A sum of squares for a cluster–Ising model on the complete graph of five sites

Each site has a spin ½ with Pauli matrices X, Y, Z, and a string is a product of these. Enclose the lowest eigenvalue E₀ of
  (a) H = −2X₁Z₂Z₃Z₄Z₅ − 2Z₁X₂Z₃Z₄Z₅ − 2Z₁Z₂X₃Z₄Z₅ − 2Z₁Z₂Z₃X₄Z₅ − 2Z₁Z₂Z₃Z₄X₅ + 3X₁X₂ + 3X₁X₃ + 3X₁X₄ + 3X₁X₅ + 3X₂X₃ + 3X₂X₄ + 3X₂X₅ + 3X₃X₄ + 3X₃X₅ + 3X₄X₅
  (b) H = −X₁Z₂Z₃Z₄Z₅ − Z₁X₂Z₃Z₄Z₅ − Z₁Z₂X₃Z₄Z₅ − Z₁Z₂Z₃X₄Z₅ − Z₁Z₂Z₃Z₄X₅ + X₁X₂ + X₁X₃ + X₁X₄ + X₁X₅ + X₂X₃ + X₂X₄ + X₂X₅ + X₃X₄ + X₃X₅ + X₄X₅

Bounds are rounded outwards (lower ones down, upper ones up). Percentages come from the rounded numbers as printed.

(a) Giving each term its own lowest eigenvalue, E₀ ≥ −40. The aim is to write the energy as a constant plus squares A†A, whose means cannot be negative. H is unchanged by the site permutations (1 2 3 4 5) and (1 2). Average the ground state over the group that these generate, and write ≃ between operators that then have equal means. Then H ≃ −10Z₁Z₂Z₃Z₄X₅ + 30X₁X₂. In A†A, two strings with real coefficients leave a cross term only if they commute, and a relative factor i reverses that. Take
  A₁ = 11 − 9Z₁Z₂Z₃X₄Z₅ + 5X₁X₄ + 6X₂X₄ + 4X₃X₄ + 5X₄X₅ − 2iY₁Z₂Z₃Z₄ + iY₁Z₂Z₃Z₅ − iY₂Z₃Z₄Z₅ − 2iZ₁Z₂Y₄Z₅ + 3iZ₁Z₃Y₄Z₅
    A₁†A₁ = 323 − 208Z₁Z₂Z₃X₄Z₅ + 92X₁X₄ + 132X₂X₄ + 88X₃X₄ + 110X₄X₅ − 36Z₃Z₄ + 54Z₂Z₄ + 60X₁X₂ + 40X₁X₃ + 50X₁X₅ − 10X₁Y₂Z₃Y₄Z₅ + 48X₂X₃ + 60X₂X₅ + 12Y₁Y₂Z₃X₄Z₅ − 36Z₁X₂Z₃Z₄Z₅ + 40X₃X₅ + 8Y₁Z₂Y₃X₄Z₅ + 16Z₁Z₂X₃Z₄Z₅ − 20Y₁Z₂Z₃Y₄X₅ + 10Y₁Z₂Z₃X₄Y₅ − 4Z₄Z₅ + 8X₁Z₃X₄Z₅ − 12X₁Z₂X₄Z₅ + 4Z₁X₂Z₃X₄ − 12Z₂Z₃ ≃ 323 − 228Z₁Z₂Z₃Z₄X₅ + 720X₁X₂ + 2Z₁Z₂
Let W = A₁†A₁, and compare it with the energy term by term:
operator | coefficient in W | in 24H
Z₁Z₂Z₃Z₄X₅ | −228 | −240
X₁X₂ | 720 | 720
Z₁Z₂ | 2 | 0
1 | 323 | 0
So 24H ≃ W − 323 − 12Z₁Z₂Z₃Z₄X₅ − 2Z₁Z₂. As ⟨W⟩ ≥ 0 and no string's mean exceeds 1 in size, E₀ ≥ (−323 − 12 − 2)/24 = −337/24 ≥ −14.0417.

For an upper bound, start from the state with Z₁Z₂Z₃Z₄X₅ = Z₁Z₂Z₃X₄Z₅ = Z₁Z₂X₃Z₄Z₅ = Z₁X₂Z₃Z₄Z₅ = X₁Z₂Z₃Z₄Z₅ = 1. With c = cos θ and s = sin θ, U = exp(iθG/2) has U†PU = cP + i·sPG if P anticommutes with G. Apply U in turn for
  G = Y₁Z₂Z₃Z₄, c₁ = 4/5, s₁ = 3/5
  G = Z₁Y₃Z₄Z₅, c₂ = 4/5, s₂ = 3/5
  G = Z₂Z₃Y₄Z₅, c₃ = 12/13, s₃ = 5/13
  G = Z₁Z₂Y₄Z₅, c₄ = 24/25, s₄ = 7/25
Only products of the fixed strings have nonzero means in the starting state, so ⟨X₁Z₂Z₃Z₄Z₅⟩ = c₁c₃ = 48/65, ⟨Z₁X₂Z₃Z₄Z₅⟩ = c₂ = 4/5, ⟨Z₁Z₂X₃Z₄Z₅⟩ = c₂c₄ = 96/125, ⟨Z₁Z₂Z₃X₄Z₅⟩ = c₃c₄ = 288/325, ⟨Z₁Z₂Z₃Z₄X₅⟩ = c₁ = 4/5, ⟨X₁X₂⟩ = ⟨X₂X₄⟩ = ⟨X₂X₅⟩ = ⟨X₃X₅⟩ = ⟨X₄X₅⟩ = 0, ⟨X₁X₃⟩ = c₁c₂s₃s₄ = 112/1625, ⟨X₁X₄⟩ = −c₁s₃ = −4/13, ⟨X₁X₅⟩ = −s₁c₃ = −36/65, ⟨X₂X₃⟩ = −s₂c₄ = −72/125, ⟨X₃X₄⟩ = −c₂s₄ = −28/125. This gives ⟨H⟩ = −2·(48/65) − 2·(4/5) − 2·(96/125) − 2·(288/325) − 2·(4/5) + 3·(112/1625) + 3·(−4/13) + 3·(−36/65) + 3·(−72/125) + 3·(−28/125) = −4148/325 ≤ −12.7630.

Hence −14.0417 ≤ E₀ ≤ −12.7630, a gap of 10% of the trial energy's depth below the spectrum's mean (at 0). Numerically (uncertified) E₀ ≈ −13.6660, so the upper bound has 71% of the slack.

(b) Term by term, E₀ ≥ −15. Average as before. Then H ≃ −5Z₁Z₂Z₃Z₄X₅ + 10X₁X₂. Take
  A₁ = 3 − 3Z₁X₂Z₃Z₄Z₅ + X₁X₂ + X₂X₃ + X₂X₄ + X₂X₅
    A₁² = 22 − 18Z₁X₂Z₃Z₄Z₅ + 6X₁X₂ + 6X₂X₃ + 6X₂X₄ + 6X₂X₅ + 2X₁X₃ + 2X₁X₄ + 2X₁X₅ + 2X₃X₄ + 2X₃X₅ + 2X₄X₅ ≃ 22 − 18Z₁Z₂Z₃Z₄X₅ + 36X₁X₂
Let W = 5A₁²:
operator | in W | in 18H
Z₁Z₂Z₃Z₄X₅ | 5·(−18) = −90 | −90
X₁X₂ | 5·36 = 180 | 180
1 | 5·22 = 110 | 0
So 18H ≃ W − 110. As ⟨W⟩ ≥ 0, E₀ ≥ −55/9 ≥ −6.1112.

For an upper bound, start from the state with Z₁Z₂Z₃Z₄X₅ = Z₁Z₂Z₃X₄Z₅ = Z₁Z₂X₃Z₄Z₅ = Z₁X₂Z₃Z₄Z₅ = X₁Z₂Z₃Z₄Z₅ = 1. Apply U in turn for
  G = Z₂Z₃Z₄Y₅, c₁ = 15/17, s₁ = 8/17
  G = Z₁Y₂Z₄Z₅, c₂ = 15/17, s₂ = 8/17
  G = Z₁Z₂Y₄Z₅, c₃ = 12/13, s₃ = 5/13
Then ⟨X₁Z₂Z₃Z₄Z₅⟩ = ⟨Z₁Z₂Z₃Z₄X₅⟩ = c₁ = 15/17, ⟨Z₁X₂Z₃Z₄Z₅⟩ = c₂ = 15/17, ⟨Z₁Z₂X₃Z₄Z₅⟩ = c₂c₃ = 180/221, ⟨Z₁Z₂Z₃X₄Z₅⟩ = c₃ = 12/13, ⟨X₁X₂⟩ = ⟨X₁X₃⟩ = ⟨X₁X₄⟩ = ⟨X₂X₄⟩ = ⟨X₂X₅⟩ = ⟨X₃X₅⟩ = ⟨X₄X₅⟩ = 0, ⟨X₁X₅⟩ = −s₁ = −8/17, ⟨X₂X₃⟩ = −s₂c₃ = −96/221, ⟨X₃X₄⟩ = −c₂s₃ = −75/221. This gives ⟨H⟩ = −15/17 − 15/17 − 180/221 − 12/13 − 15/17 − 8/17 − 96/221 − 75/221 = −1244/221 ≤ −5.6289.

Hence −6.1112 ≤ E₀ ≤ −5.6289, a gap of 8.6% of the trial energy's depth below the spectrum's mean (at 0). Numerically E₀ ≈ −6.0357, so the upper bound has 84% of the slack.